Density-matrix bounds for phosgene (COCl₂) as the C–Cl1 bond stretches, (6e, 6o)

The model geometry is planar C2v, with these bond lengths in Å: each C–Cl 1.73; C–O 1.18. Angle: Cl1–C–Cl2 112°. From there C–Cl1 is set to r = 1.5, 1.73, 2.1, 2.5, 2.9 and 3.5 Å, the pieces moving rigidly. At each point H is the Coulomb Hamiltonian of 6 electrons in the 6 natural orbitals of a ¹A′ CASSCF/def2-SVP solution, with 21 inner orbitals (17 a′, 4 a″) kept full. This finite model is defined by its integrals in double precision, and its lower bounds say nothing about the continuum.

Orbitals at 1.73 Å (Cs labels; main atomic weights):
1 (a′): σ(C–Cl); Cl 3p 63%, C 2p 35%
2 (a′): σ(C–Cl); Cl 3p 52%, C 2s 27%
3 (a″): π(C–O); O 2p 64%, C 2p 35%
4 (a″): π*(C–O); C 2p 57%, O 2p 35%
5 (a′): σ*(C–Cl); Cl 3p 46%, C 2s 29%
6 (a′): σ*(C–Cl); C 2p 45%, Cl 3p 30%, non-valence 12%

E(r) is H's lowest singlet eigenvalue, in millihartree (mEh) from −1031.330 hartree. The correlation energy will mean its depth below the restricted Hartree–Fock solution of H that is reached from Φ, the closed-shell determinant of these orbitals with most weight in that state. How do the lower bounds hold up along this path, and do MP2 or coupled cluster fall below them?

Energy bounds are rounded outwards (lower ones down, upper ones up), and MP2, CCSD and CCSD(T) energies towards E. The bounds' gaps, and the percentages that follow, come from the printed numbers.

⟨H⟩ is linear in the one- and two-electron density matrices (the moments), so its minimum under conditions that every state obeys is a lower bound, here certified in interval arithmetic. The minimizing moments are called the optimum. With annihilators a, occupations n = a†a and their total N, ⟨B†B⟩ ≥ 0 for any linear combination B of monomials aa (D), a†a† (Q) or a†a (G). For aaa (T1) or a†aa (T2), the three-electron terms cancel in ⟨B†B + BB†⟩ ≥ 0. The moments are spin-invariant, and obey the sum rules ⟨X(N − 6)⟩ = ⟨XS_z⟩ = 0 for X = 1 or a†a.

Full CI gives the trial state Ψ (¹A′), which is numerically exact, so the gaps below are the lower bounds' own slack.
r | natural occupations | weight of Φ | correlation energy | E ≤
1.5 Å | 1.99 1.98 1.94 0.06 0.02 0.01 | 0.95 | 66.0 | −29.222
1.73 Å | 1.98 1.97 1.93 0.07 0.03 0.02 | 0.94 | 75.0 | −75.954
2.1 Å | 1.97 1.93 1.93 0.07 0.07 0.02 | 0.92 | 87.9 | −52.593
2.5 Å | 1.97 1.93 1.81 0.19 0.07 0.02 | 0.86 | 105 | −11.190
2.9 Å | 1.97 1.93 1.59 0.41 0.07 0.02 | 0.76 | 133 | 15.480
3.5 Å | 1.98 1.93 1.26 0.74 0.07 0.02 | 0.60 | 180 | 29.764

Lower bounds, with each gap as a share of the correlation energy:
r | DQ | DQG | DQG+T1 | DQG+T1+T2
1.5 Å | −166.2 (208%) | −32.92 (5.6%) | −29.768 (0.83%) | −29.287 (0.098%)
1.73 Å | −242.9 (223%) | −80.78 (6.4%) | −76.732 (1.0%) | −76.064 (0.15%)
2.1 Å | −232.4 (205%) | −58.73 (7.0%) | −53.768 (1.3%) | −52.763 (0.19%)
2.5 Å | −162.9 (144%) | −18.42 (6.9%) | −12.685 (1.4%) | −11.353 (0.16%)
2.9 Å | −125.1 (106%) | 7.54 (6.0%) | 13.784 (1.3%) | 15.319 (0.12%)
3.5 Å | −117.9 (82%) | 21.69 (4.5%) | 28.234 (0.85%) | 29.634 (0.072%)
mean seconds | 0.08 | 0.2 | 0.3 | 1.1

Next is the DQG optimum, uncertified. An eigenvalue is the least value of a condition's mean square over B with coefficients of norm 1 (– if above −10⁻⁵).
r | DQG gap | largest difference from Ψ's occupations | T1 eigenvalue | T2 eigenvalue | gap closed by T1
1.5 Å | 3.698 | 0.0032 | −0.0034 | −0.0056 | 85%
1.73 Å | 4.826 | 0.0045 | −0.0041 | −0.0071 | 84%
2.1 Å | 6.137 | 0.0056 | −0.0063 | −0.011 | 81%
2.5 Å | 7.23 | 0.0070 | −0.0089 | −0.014 | 79%
2.9 Å | 7.94 | 0.0080 | −0.011 | −0.017 | 79%
3.5 Å | 8.074 | 0.0085 | −0.012 | −0.020 | 81%

At 1.73 Å, Ψ has the leading weights |222000⟩ 0.942, |220200⟩ 0.031, |112011⟩ 0.0099 (digits are occupations of that point's natural orbitals, in order). The DQG optimum violates T2, for example on orbitals 2 [σ(C–Cl)], 3 [π(C–O)], 4 [π*(C–O)] and 5 [σ*(C–Cl)]. Take B₁ = a†₂↓a₃↓a₃↑ and B₂ = a†₅↑a₄↑a₃↑ (braces are anticommutators).
rounded mean of | Ψ | DQG
{B₁†, B₁} = (1−n₂↓)n₃↑n₃↓ + n₂↓(1−n₃↑)(1−n₃↓) = n₂↓ − n₂↓n₃↑ − n₂↓n₃↓ + n₃↑n₃↓ | 0.0427 | 0.0426
{B₂†, B₂} = n₃↑n₄↑(1−n₅↑) + (1−n₃↑)(1−n₄↑)n₅↑ | 0.0013 | −0.0004
{B₁†, B₂} = [n₃↑ + (1−n₃↑)]a†₃↓a†₅↑a₄↑a₂↓ = a†₃↓a†₅↑a₄↑a₂↓ | 0.0056 | 0.0101
The last column's −0.0004 for B₂ is already impossible, and the cross term makes it worse. For B = B₁ − 3B₂, ⟨B†B + BB†⟩ = 0.0426 − 9×0.0004 − 6×0.0101 = −0.0216, against 0.0208 in Ψ. Alone, this 2×2 block gives E ≥ −80.27, closing 11% of the gap.

That optimum also violates T1, for example on orbitals 2 [σ(C–Cl)], 3 [π(C–O)], 4 [π*(C–O)] and 5 [σ*(C–Cl)]. Take B₁ = a₅↑a₃↓a₃↑ and B₂ = a₄↑a₃↑a₂↓.
rounded mean of | Ψ | DQG
{B₁†, B₁} = n₃↑n₃↓n₅↑ + (1−n₃↑)(1−n₃↓)(1−n₅↑) = 1 − n₃↑ − n₃↓ − n₅↑ + n₃↑n₃↓ + n₃↑n₅↑ + n₃↓n₅↑ | 0.0443 | 0.0441
{B₂†, B₂} = n₂↓n₃↑n₄↑ + (1−n₂↓)(1−n₃↑)(1−n₄↑) | 0.0010 | −0.0003
{B₁†, B₂} = −[n₃↑ + (1−n₃↑)]a†₃↓a†₅↑a₄↑a₂↓ = −a†₃↓a†₅↑a₄↑a₂↓ | −0.0056 | −0.0101
The last column's −0.0003 for B₂ is already impossible, and the cross term makes it worse. For B = B₁ + 3B₂, ⟨B†B + BB†⟩ = 0.0441 − 9×0.0003 − 6×0.0101 = −0.0192, against 0.0197 in Ψ. Alone, this 2×2 block gives E ≥ −80.37, closing 8.5% of the gap.

At 3.5 Å, where the DQG gap is largest in mEh, Ψ has the leading weights |222000⟩ 0.602, |220200⟩ 0.350, |202020⟩ 0.019. The DQG optimum violates T2, for example on orbitals 2 [π(C–O)], 3 [σ(C–Cl1)], 4 [σ*(C–Cl1)] and 5 [π*(C–O)]. Take B₁ = a†₄↓a₅↑a₃↑ and B₂ = a†₅↓a₅↑a₂↑.
rounded mean of | Ψ | DQG
{B₁†, B₁} = n₃↑(1−n₄↓)n₅↑ + (1−n₃↑)n₄↓(1−n₅↑) = n₄↓ − n₃↑n₄↓ + n₃↑n₅↑ − n₄↓n₅↑ | 0.374 | 0.374
{B₂†, B₂} = n₂↑n₅↑(1−n₅↓) + (1−n₂↑)(1−n₅↑)n₅↓ | 0.003 | 0.000
{B₁†, B₂} = −[n₅↑ + (1−n₅↑)]a†₃↑a†₅↓a₄↓a₂↑ = −a†₃↑a†₅↓a₄↓a₂↑ | 0.023 | 0.042
In the last column B₂ has a mean square of about zero, which by Cauchy–Schwarz leaves no room for such a cross term. For B = B₁ − 6B₂, ⟨B†B + BB†⟩ = 0.374 + 36×0.000 − 12×0.042 = −0.130, against 0.206 in Ψ. Alone, this 2×2 block gives E ≥ 22.40, closing 8.8% of the gap.

That optimum also violates T1, for example on orbitals 2 [π(C–O)], 3 [σ(C–Cl1)], 4 [σ*(C–Cl1)] and 5 [π*(C–O)]. Take B₁ = a₄↑a₂↓a₂↑ and B₂ = a₅↑a₃↓a₂↑.
rounded mean of | Ψ | DQG
{B₁†, B₁} = n₂↑n₂↓n₄↑ + (1−n₂↑)(1−n₂↓)(1−n₄↑) = 1 − n₂↑ − n₂↓ − n₄↑ + n₂↑n₂↓ + n₂↑n₄↑ + n₂↓n₄↑ | 0.3744 | 0.3729
{B₂†, B₂} = n₂↑n₃↓n₅↑ + (1−n₂↑)(1−n₃↓)(1−n₅↑) | 0.0025 | 0.0013
{B₁†, B₂} = [n₂↑ + (1−n₂↑)]a†₂↓a†₄↑a₅↑a₃↓ = a†₂↓a†₄↑a₅↑a₃↓ | −0.0227 | −0.0425
In the last column the cross term's size exceeds the Cauchy–Schwarz limit √(0.3729×0.0013) = 0.0220. For B = B₁ + 6B₂, ⟨B†B + BB†⟩ = 0.3729 + 36×0.0013 − 12×0.0425 = −0.0903, against 0.1920 in Ψ. Alone, this 2×2 block gives E ≥ 21.78, closing 1.1% of the gap.

MP2, CCSD (iterated from the CISD amplitudes) and CCSD(T) are floating-point values for the same H, on the restricted Hartree–Fock solution that Φ relaxes to. A value below a lower bound is marked with the first rung that shows it. Unmarked values lie above E.
r | HOMO–LUMO gap (hartree) | MP2 | CCSD | CCSD(T)
1.5 Å | 0.83 | −9.3 | −29.00 | −29.162
1.73 Å | 0.83 | −53.0 | −75.62 | −75.864
2.1 Å | 0.65 | −23.6 | −52.09 | −52.469
2.5 Å | 0.43 | 29.5 | −10.44 | −11.099
2.9 Å | 0.31 | 72.2 | 16.63 | 15.282 < DQG+T1+T2
3.5 Å | 0.21 | 106.1 | 31.29 | 28.40 < DQG+T1+T2
CCSD(T) is below this H's exact energy at 2.9 Å and 3.5 Å, at 3.5 Å by at least 29.634 − 28.40 = 1.234 mEh (0.69% of the correlation energy).

One point's lower bound and another's upper bound enclose E(3.5 Å) − E(1.73 Å), which the trial energies put at 105.718.
conditions | at least | at most | width over that
DQG | 21.69 − (−75.954) = 97.644 | 29.764 − (−80.78) = 110.544 | 12%
DQG+T1 | 28.234 − (−75.954) = 104.188 | 29.764 − (−76.732) = 106.496 | 2.2%
DQG+T1+T2 | 29.634 − (−75.954) = 105.588 | 29.764 − (−76.064) = 105.828 | 0.23%
DQG proves that 1.73 Å is the lowest of these points in this orbital space, whereas DQ cannot rule out 1.5 Å, 2.1 Å, 2.5 Å, 2.9 Å or 3.5 Å.